Is there a gap in a qutrit chain with the move 10 ↔ 20?

Each site of an infinite chain has the states |0⟩, |1⟩, |2⟩, and H = Σhᵢ, where hᵢ acts on 2 consecutive sites as P₁ + 2P₂, with orthogonal projectors on
P₁: 2|10⟩ − |20⟩
P₂: the span of |12⟩, |22⟩
Bound Δ, the infimum of the positive spectrum over all finite defects and domain walls between zero-energy states.

All bounds are rounded outwards (lower ones down, upper ones up). The percentage width comes from the printed bounds.

The moves conserve the count N(1) + N(2). Up to period 3, the repeating patterns on which no term acts are 0 and 1.

Upper bounds. H maps a finite defect in such patterns only to other shapes and positions of it, and any positive level among these is at least Δ. A search of thousands of defects for low levels gave these examples:
- …111 2 111… cannot move. On it H = 2.
- …000 1 000… and …000 2 000… form a closed class, which stays in place. On it 5H = [[4,−2], [−2,1]]. Here there is 1 zero mode, and the next level is 1.
- …111 000… and …111 2 000… form a closed class, which stays in place. On it 5H = [[4,−2], [−2,11]]. Here the lowest level is (15 − √65)/10 ≤ 0.693775.

On 3 sites, h₁+h₂ splits the strings on which it acts into connected classes:
010 020 (and 3 more with this spectrum): [[4,−2], [−2,1]]/5, eigenvalues 0, 1
012 (and 5 more with this spectrum): 2
110 120 (and 1 more with this spectrum): [[4,−2], [−2,11]]/5, characteristic polynomial 5x² − 15x + 8, eigenvalues (15 − √65)/10, (15 + √65)/10
122 (and 1 more with this spectrum): 4

A short certificate, checked exactly, is M = {h₁,h₂} + ΣᵢΣ_P aᵢ(P) g(P) Pᵢ ≥ 0, where h = Σg(P) P:
projector | g | a₁, a₂ | g − Σa
P₁ | 1 | 0.01, 0.31 | 0.68
P₂ | 2 | 1.3, 0.02 | 0.68
The anticommutators have total weight 1 at distance 1, as in H², and farther terms commute and have products ≥ 0. So the translates of M add up to at most H² − 0.68H, and Δ ≥ 0.68. On each class of connected states on which a term acts, M is
010 020: [[124,−62], [−62,31]]/500, eigenvalues 0, 31/100
012 (and 3 more with this spectrum): 1/25
100 200 (and 2 more with this spectrum): [[4,−2], [−2,1]]/500, eigenvalues 0, 1/100
110 120 (and 1 more with this spectrum): [[124,−462], [−462,1731]]/500, characteristic polynomial 2500x² − 9275x + 12, eigenvalues 0.00129, 3.71
121 (and 1 more with this spectrum): 13/5
122 (and 1 more with this spectrum): 266/25

Lower bounds. Let εₘ be the least nonzero level of m consecutive terms with open ends. Terms more than 1 apart commute, so their products are ≥ 0, and ‖h‖ ≤ 2. Squaring the block and adding its translates, as Knabe did, then gives Δ ≥ (mεₘ − 2)/(m − 1). Gosset and Mozgunov's weights j(m + 1 − j) on the terms give (28/27)(ε₆ − 3/14) at m = 6. More flexibly, a semidefinite program makes Σᵢⱼhᵢhⱼ/(m − |i − j|) − γΣhᵢ/m + Y⊗1 − 1⊗Y ≥ 0 on the block, where Y acts on the excited states of m − 1 terms, within each class of strings that they connect. Over all translates Y cancels and only distant products are missing, so H² ≥ γH and Δ ≥ γ.
m | largest matrix | εₘ ≥ | in the class of | Knabe | Gosset–Mozgunov | unknowns in Y | γ | seconds
2 | 2 | 0.6937 | 110 | none | none | 3 | 0.693774 | 0.05
3 | 4 | 0.6937 | 0110 | 0.0405 | 0.130 | – | not run | 0.02
4 | 4 | 0.6937 | 00110 | 0.258 | 0.349 | – | not run | 0.04
5 | 8 | 0.6937 | 000110 | 0.367 | 0.446 | – | not run | 0.1
6 | 8 | 0.6937 | 0000110 | 0.432 | 0.497 | – | not run | 0.3

What mattered at m = 2. Each version of that inequality is limited by a worst block state (uncertified), whose products at distance 0, 1, … add up to about the best γ, in units of its energy. With Y = 0 it has 32, 68% of its energy on successive terms (averaged over degenerate states), whereas Y forces equal shares.
version | % of its energy in the leading parts of h | products by distance | γ
Y = 0 | P₁: 68, P₂: 32 | 1.316, −1.176 | 0.139
full | P₁: 81, P₂: 19 | 1.190, −0.496 | 0.693774

So 0.693774 ≤ Δ ≤ 0.693775, a width of under 0.001% of the upper bound.